Temple's inequality for the Ising model in a tilted field on an open chain of three sites

The bonds ⟨ij⟩ are 1–2, 2–3. With Pauli matrices, H = Σ J ZᵢZⱼ − Σ h Xᵢ − Σ b Zᵢ. Enclose the lowest eigenvalue E₀ for
  (a) J = −1; h = 3; b = 1
  (b) J = −1; h = 4; b = 1
  (c) J = −1; h = 2 on site 2 and 1 elsewhere; b = 1

Bounds on energies and overlaps are rounded outwards (lower ones down, upper ones up). Percentages come from the rounded numbers as printed.

(a) No off-diagonal element is positive, so by Perron–Frobenius some ground state is nonnegative and has every symmetry. Up to the site permutation (1 3), the amplitudes (with their weights) are ψ₁ on ↑↑↑ (1), ψ₂ on ↓↑↑ (2), ψ₃ on ↑↓↑ (1), ψ₄ on ↓↓↑ (2), ψ₅ on ↓↑↓ (1), ψ₆ on ↓↓↓ (1). The weight w counts the configurations that share an amplitude. H is symmetric for the squared norm Σ wψ², and ⟨H⟩ = Σ wψ(Hψ)/Σ wψ². On the amplitudes, H acts as
  (Hψ)₁ = −5ψ₁ − 6ψ₂ − 3ψ₃
  (Hψ)₂ = −3ψ₁ − ψ₂ − 3ψ₄ − 3ψ₅
  (Hψ)₃ = −3ψ₁ + ψ₃ − 6ψ₄
  (Hψ)₄ = −3ψ₂ − 3ψ₃ + ψ₄ − 3ψ₆
  (Hψ)₅ = −6ψ₂ + 3ψ₅ − 3ψ₆
  (Hψ)₆ = −6ψ₄ − 3ψ₅ + ψ₆

Delete row and column 2. What is left maps (4, 3, 2, 1, 2) to (−29, −21, −13, −3, −13), so none of its levels is below the smallest entry-by-entry ratio of the second vector to the first (Barta). By interlacing, the second level of these equations is at least β = −29/4. Then ⟨(H − E₀)(H − β)⟩ ≥ 0 gives E₀ ≥ ⟨H⟩ − σ²/(β − ⟨H⟩), for a state of variance σ² with ⟨H⟩ < β (Temple), while E₀ ≤ ⟨H⟩.

ψ = (4, 2, 2, 1, 1, 1) has Hψ = (−38, −20, −16, −14, −12, −8), and
  ⟨ψ|ψ⟩ = 16 + 8 + 4 + 2 + 1 + 1 = 32
  ⟨ψ|Hψ⟩ = −152 − 80 − 32 − 28 − 12 − 8 = −312
  ⟨Hψ|Hψ⟩ = 1444 + 800 + 256 + 392 + 144 + 64 = 3100
So ⟨H⟩ = −312/32 = −39/4 = −9.75 and σ² = 3100/32 − (312/32)² = 1.8125. In terms of the three sums, Temple's bound is (β⟨ψ|Hψ⟩ − ⟨Hψ|Hψ⟩)/(β⟨ψ|ψ⟩ − ⟨ψ|Hψ⟩), so E₀ ≥ [−(29/4)·(−312) − 3100]/[−(29/4)·32 + 312] = −10.475.

ψ = (16, 9, 8, 6, 5, 5) has Hψ = (−158, −90, −76, −60, −54, −46), and
  ⟨ψ|ψ⟩ = 256 + 162 + 64 + 72 + 25 + 25 = 604
  ⟨ψ|Hψ⟩ = −2528 − 1620 − 608 − 720 − 270 − 230 = −5976
  ⟨Hψ|Hψ⟩ = 24964 + 16200 + 5776 + 7200 + 2916 + 2116 = 59172
So ⟨H⟩ = −5976/604 = −1494/151 ≤ −9.8940 and σ² = 59172/604 − (5976/604)² ≈ 0.0749. Then E₀ ≥ [−(29/4)·(−5976) − 59172]/[−(29/4)·604 + 5976] ≥ −9.9224. This state's squared overlap with the ground state is at least (β − ⟨H⟩)/(β − E₀) (Eckart), and so by the lower bound at least 0.989.

Hence −9.9224 ≤ E₀ ≤ −9.8940, a gap of 0.58% of the trial energy's depth below the best unsymmetrized configuration (at −5). Numerically (uncertified) E₀ ≈ −9.9006, so the lower bound has 77% of the slack.

(b) Now
  (Hψ)₁ = −5ψ₁ − 8ψ₂ − 4ψ₃
  (Hψ)₂ = −4ψ₁ − ψ₂ − 4ψ₄ − 4ψ₅
  (Hψ)₃ = −4ψ₁ + ψ₃ − 8ψ₄
  (Hψ)₄ = −4ψ₂ − 4ψ₃ + ψ₄ − 4ψ₆
  (Hψ)₅ = −8ψ₂ + 3ψ₅ − 4ψ₆
  (Hψ)₆ = −8ψ₄ − 4ψ₅ + ψ₆

Delete row and column 2. What is left maps (3, 3, 2, 1, 2) to (−27, −25, −18, −5, −18), so β = −9.

ψ = (4, 3, 2, 2, 2, 2) has Hψ = (−52, −35, −30, −26, −26, −22), and
  ⟨ψ|ψ⟩ = 16 + 18 + 4 + 8 + 4 + 4 = 54
  ⟨ψ|Hψ⟩ = −208 − 210 − 60 − 104 − 52 − 44 = −678
  ⟨Hψ|Hψ⟩ = 2704 + 2450 + 900 + 1352 + 676 + 484 = 8566
So ⟨H⟩ = −678/54 = −113/9 ≤ −12.5555 and σ² = 8566/54 − (678/54)² ≈ 0.9877. Then E₀ ≥ [−9·(−678) − 8566]/[−9·54 + 678] = −77/6 ≥ −12.8334.

ψ = (12, 8, 7, 6, 5, 5) has Hψ = (−152, −100, −89, −74, −69, −63), and
  ⟨ψ|ψ⟩ = 144 + 128 + 49 + 72 + 25 + 25 = 443
  ⟨ψ|Hψ⟩ = −1824 − 1600 − 623 − 888 − 345 − 315 = −5595
  ⟨Hψ|Hψ⟩ = 23104 + 20000 + 7921 + 10952 + 4761 + 3969 = 70707
So ⟨H⟩ = −5595/443 ≤ −12.6297 and σ² = 70707/443 − (5595/443)² ≈ 0.0977. Then E₀ ≥ [−9·(−5595) − 70707]/[−9·443 + 5595] = −848/67 ≥ −12.6568. This state's squared overlap with the ground state is at least 0.992.

Hence −12.6568 ≤ E₀ ≤ −12.6297, a gap of 0.36% of the trial energy's depth below the best unsymmetrized configuration (at −5). Numerically E₀ ≈ −12.6359, so the lower bound has 77% of the slack.

(c) Now
  (Hψ)₁ = −5ψ₁ − 2ψ₂ − 2ψ₃
  (Hψ)₂ = −ψ₁ − ψ₂ − 2ψ₄ − ψ₅
  (Hψ)₃ = −2ψ₁ + ψ₃ − 2ψ₄
  (Hψ)₄ = −2ψ₂ − ψ₃ + ψ₄ − ψ₆
  (Hψ)₅ = −2ψ₂ + 3ψ₅ − 2ψ₆
  (Hψ)₆ = −2ψ₄ − 2ψ₅ + ψ₆

Delete row and column 1. What is left maps (5, 2, 4, 3, 4) to (−16, −6, −12, −9, −10), so β = −16/5.

ψ = (4, 1, 1, 0, 0, 0) has Hψ = (−24, −5, −7, −3, −2, 0), and
  ⟨ψ|ψ⟩ = 16 + 2 + 1 = 19
  ⟨ψ|Hψ⟩ = −96 − 10 − 7 = −113
  ⟨Hψ|Hψ⟩ = 576 + 50 + 49 + 18 + 4 = 697
So ⟨H⟩ = −113/19 ≤ −5.9473 and σ² = 697/19 − (113/19)² ≈ 1.3130. Then E₀ ≥ [−(16/5)·(−113) − 697]/[−(16/5)·19 + 113] = −559/87 ≥ −6.4253.

ψ = (16, 4, 5, 2, 1, 1) has Hψ = (−98, −25, −31, −12, −7, −5), and
  ⟨ψ|ψ⟩ = 256 + 32 + 25 + 8 + 1 + 1 = 323
  ⟨ψ|Hψ⟩ = −1568 − 200 − 155 − 48 − 7 − 5 = −1983
  ⟨Hψ|Hψ⟩ = 9604 + 1250 + 961 + 288 + 49 + 25 = 12177
So ⟨H⟩ = −1983/323 ≤ −6.1393 and σ² = 12177/323 − (1983/323)² ≈ 0.0085. Then E₀ ≥ [−(16/5)·(−1983) − 12177]/[−(16/5)·323 + 1983] ≥ −6.1422. This state's squared overlap with the ground state is at least 0.999.

Hence −6.1422 ≤ E₀ ≤ −6.1393, a gap of 0.25% of the trial energy's depth below the best unsymmetrized configuration (at −5). Numerically E₀ ≈ −6.14038, so the lower bound has 63% of the slack.